The best shape of cluster for the spinless t–V model on the star lattice at n = 1/2

Spinless fermions move on an infinite two-dimensional lattice with sites A, B, C, D, E and F in each cell. Each cell's bonds, with the far end's cell offset in brackets, are of two types:
  α (in triangles): A–B, A–C, B–C, D–E, D–F, E–F, with t = 1, V = −0.5
  β (between triangles): A–D, E–B(1,0), F–C(0,1), with t = 0.5, V = −0.25
Each site has three bonds.

  H = Σ_bonds [−t T_ij + V q_i q_j],

with T_ij = c†_i c_j + h.c. and q_i = n_i − ½. There are n = 1/2 fermions per site, or 3 per cell, and e is the ground-state energy per site.

Which of these clusters of five sites gives the highest lower bound on e? Sites are named by position, so B10 is site B of cell (1,0).
  (a) A00 B00 D00 F00 C01
  (b) A00 D00 E00 F00 C01
  (c) A00 B00 C00 D00 E00

Bounds are rounded outwards (lower ones down, upper ones up). Gaps come from the printed numbers.

Averaging a ground state over the lattice's symmetries keeps its energy and gives equivalent terms equal means. All sites are equivalent. So if a cluster operator h has the same total coefficient, for each type of term, as one cell of H − μ Σ q_i, then 6e = ⟨h⟩, which is at least the lowest level λ of h over all sectors of particle number. Each bound has its own best μ, and a cluster's means refer to a mixture of the lowest states of h with the right density. A cell has six α bonds and three β bonds, so with the sites numbered as listed, equal weights are:
cluster | bonds | shape | weight of a bond (α, β) | of a site
(a) | α 12 34, β 13 45 | path | 3, 3/2 | 6/5
(b) | α 23 24 34, β 12 45 | triangle, two dangling sites | 2, 3/2 | 6/5
(c) | α 12 13 23 45, β 14 | triangle, two dangling sites | 3/2, 3 | 6/5

Upper bounds come from trial states. Uncorrelated sites, filled at random, have energy 0. A Hartree–Fock state with about equal densities on all sites gives e ≤ −0.5656. Separate strips holding 8/9 of the bonds, in matrix-product states of bond dimension 20, give e ≤ −0.5442. A gap is the distance from a lower bound to −0.5656, relative to the energy 0.5656 gained over the uncorrelated sites.

Each bound is at its best μ. N lists the particle numbers in one optimal mixture, with uncertified probabilities.
cluster | equal weights | optimized weights | gap | N | seconds
(a) | −0.9048 | −0.8984 | 59% | 2 (0.50), 3 (0.50) | <0.1
(b) | −0.6765 | −0.6125 | 8.3% | 2 (0.50), 3 (0.50) | <0.1
(c) | −0.6851 | −0.6144 | 8.6% | 1 (0.061), 2 (0.592), 3 (0.132), 4 (0.215) | <0.1

Cluster (b) is best either way. Here a cluster with more bonds always gives the better optimized bound. Reweighting helps (c) most, by 0.0707.

The weights of (a), at μ = 0, round to
  h = −1.54 T_12 − 4.46 T_34 − 0.82 T_13 − 0.68 T_45 − 1.8 q_1 q_2 − 1.2 q_3 q_4 − 0.41 q_1 q_3 − 0.34 q_4 q_5.
With 0, 1, 2, … fermions the lowest levels are about −0.94, −4.74, −5.390, −5.390, −4.74, −0.94. The proved minimum gives e ≥ −5.3900/6 ≥ −0.8984.

The weights of (c), at μ = 0.47, round to
  h = −4.5(T_12 + T_13)/2 − 1.29 T_23 − 0.21 T_45 − 1.5 T_14 − 2.11(q_1 q_2 + q_1 q_3)/2 − 0.36 q_2 q_3 − 0.53 q_4 q_5 − 0.75 q_1 q_4 − 0.97 q_1 − 2.28(q_2 + q_3)/2 + 0.44 q_4 − 0.01 q_5.
The levels are about 0.47, −3.675, −3.684, −3.691, −3.691, −2.35. The proved minimum gives e ≥ −3.6910/6 ≥ −0.6152. A separate certificate, not shown, has less rounded coefficients, and its own minimum over all particle numbers gives −0.6144.

For (b), at μ = 0.42, h is the sum over rows of the coefficient times the average of the operators.
operators | equal share | mean at equal shares (uncertified) | optimized coefficient, rounded
T_ij on α bonds, total −6:
  T_23, T_34 | 2/3 | 0.64 | −3.66
  T_24 | 1/3 | 0.57 | −2.34
q_i q_j on α bonds, total −3:
  q_2 q_3, q_3 q_4 | 2/3 | −0.08 | −1.81
  q_2 q_4 | 1/3 | −0.07 | −1.19
q_i, total −2.52:
  q_1, q_5 | 2/5 | 0.20 | 0.58
  q_2, q_4 | 2/5 | −0.12 | −1.97
  q_3 | 1/5 | −0.16 | −1.13
The terms that leave no choice add −1.5(T_12 + T_45)/2 − 0.75(q_1 q_2 + q_4 q_5)/2.
The levels are about 0.32, −3.671, −3.677, −3.672, −3.06, −2.20. The proved minimum gives e ≥ −3.6774/6 = −0.6129. A separate certificate with less rounded coefficients gives −0.6125. Equal weights let ⟨q_1⟩ exceed ⟨q_3⟩ by 0.36, and the optimum brings both to about 0.00.

The gap 0.0469 of (b) splits among the terms of H by the difference of their uncertified means:
term | coefficient per site | mean in the bound | in the best trial state | part of the gap
T_ij on α bonds | −1 | 0.491 | 0.481 | 0.010
T_ij on β bonds | −0.25 | 0.627 | 0.482 | 0.036
q_i q_j on α bonds | −0.5 | −0.047 | −0.058 | 0.006
q_i q_j on β bonds | −0.125 | −0.097 | −0.058 | −0.005

Two shapes can share H, each adding its own λ. Pairing (b) with (a) or (c) gains nothing at this precision.

Result: −0.6125 ≤ e ≤ −0.5656, a gap of 8.3%. The lower bound comes from the separate certificate for cluster (b).

With V set to zero, the optimized bounds become (a) −1.0176, (b) −0.6520 and (c) −0.6520, so now (b) and (c) tie for best.